Rydberg blockade on a king's graph with vacancies (23 atoms), at detuning Δ = 2

23 atoms sit on a square grid of spacing 1 (dots are empty):
  1  2  .  3  4  5
  6  7  .  .  8  9
 10 11 12  . 13  .
 14 15 16 17 18 19
 20 21  .  . 22 23
A radius of 1.6 blockades 51 pairs. No such pair may be doubly excited. In units of half the Rabi frequency, H = −Σ σˣᵢ − Δk on the allowed configurations, where k counts excited atoms and Δ = 2. Bound the lowest energy E₀.

Bounds, including those on Hψ/ψ, ⟨k⟩ and the cliques' levels, are rounded outwards (lower ones down, upper ones up). Widths come from the printed bounds.

Keeping the blockade only inside the cliques {1,2,6,7}, {3}, {4,5,8,9}, {10,11,14,15}, {12,16,17}, {13}, {18,19,22,23}, {20,21} enlarges the space, which can only lower the energy. Each clique is then a superatom whose drive grows as √size, with lowest level −(2 + √(4 + 4×4))/2 > −3.237, −(2 + √(4 + 4×3))/2 = −3, −(2 + √(4 + 4×2))/2 > −2.733 and −(2 + √(4 + 4×1))/2 > −2.415, so E₀ ≥ −4×3.237 − 3 − 2.733 − 2×2.415 = −23.511.

Off-diagonal elements are ≤ 0, so E₀ ≥ min Hψ/ψ for any ψ > 0 (Barta). The N(k) configurations with k excitations leave at most F(k) atoms free to be excited. Take ψ = 1ᵏ. Then Hψ/ψ (last column) is lowest for an excited set that leaves the most free:
k | N | such a set | its free atoms | F | −k − 2k − F ≥
0 | 1 | {} | {1…23} | 23 | −23
1 | 23 | {3} | {1,2,5,6,7,9…23} | 20 | −23
2 | 202 | {3,5} | {1,2,6,7,10…23} | 18 | −24
3 | 857 | {1,3,5} | {10…23} | 14 | −23
4 | 1834 | {3,5,13,22} | {1,2,6,7,10,11,12,14,15,16,20,21} | 12 | −24
5 | 1902 | {1,3,5,10,20} | {12,13,16,17,18,19,22,23} | 8 | −23
6 | 910 | {1,3,5,10,12,20} | {13,18,19,22,23} | 5 | −23
7 | 186 | {1,3,5,10,12,13,20} | {22,23} | 2 | −23
8 | 12 | {1,3,5,10,12,13,20,22} | {} | 0 | −24
So this ψ gives E₀ ≥ −24.00. From above, ψ = 2ᵏ weights the rows by N×4ᵏ, mostly k = 4 (4.7%), k = 5 (19.4%), k = 6 (37.1%), k = 7 (30.4%) and k = 8 (7.8%). The unrounded weights give ⟨k⟩ ≥ 6.155, so E₀ ≤ −(2 + 2/2)⟨k⟩ ≤ −18.46.

Now let ψ be any function of k. Barta gives E₀ ≥ −23.18 if every ratio r(k) = ψ(k+1)/ψ(k) has F(k)r(k) ≤ 23.18 − 2k − k/r(k−1). Rounding each down:
  r(0) = 23.18/23 → 1.0078
  r(1) = (23.18 − 2 − 1/1.0078)/20 → 1.0093
  r(2) = (23.18 − 4 − 2/1.0093)/18 → 0.9554
  r(3) = (23.18 − 6 − 3/0.9554)/14 → 1.0028
  r(4) = (23.18 − 8 − 4/1.0028)/12 → 0.9325
  r(5) = (23.18 − 10 − 5/0.9325)/8 → 0.9772
  r(6) = (23.18 − 12 − 6/0.9772)/5 → 1.008
  r(7) = (23.18 − 14 − 7/1.008)/2 → 1.1177
and finally 23.18 − 16 − 8/1.1177 ≈ 0.022 ≥ 0. This is a tridiagonal eigenproblem with squared off-diagonals (k+1)F(k) = 23, 40, 54, 56, 60, 48, 35, 16. Rayleigh's upper bound replaces F(k) by its mean (k+1)N(k+1)/N(k), giving 23, 2²×202/23 ≈ 35.1, 3²×857/202 ≈ 38.2, 4²×1834/857 ≈ 34.2, 5²×1902/1834 ≈ 25.9, 6²×910/1902 ≈ 17.2, 7²×186/910 ≈ 10.0, 8²×12/186 ≈ 4.13.

Barta's and Rayleigh's bounds, each optimized separately, with parameters counted after symmetry and widths relative to the 4.5113 that driving provably gains below −16:
  ψ(k), from the two tridiagonal eigenvalues (8 parameters): [−23.1782, −18.6618], 100%
  a factor per excited atom (22 parameters, 0.3 s): [−21.7662, −20.4849], 28%
  × a function of k (29 parameters, 0.5 s): [−21.3127, −20.4868], 18%
  × a factor per free atom (45 parameters, 3 s): [−20.6253, −20.5093], 2.6%
  × pair factors at distance 2 in the blockade graph (83 parameters, 13 s): [−20.5511, −20.5110], 0.89%
  eigenvector (all 5927 configurations): [−20.5114, −20.5113]

Elsewhere ψ(k) gives [−5.00, −4.56] at Δ = −4, [−13.51, −10.54] at Δ = 0 and [−160.81, −160.20] at Δ = 20. For large Δ the ends approach −8Δ − 16/Δ and −8Δ − 4.13/Δ.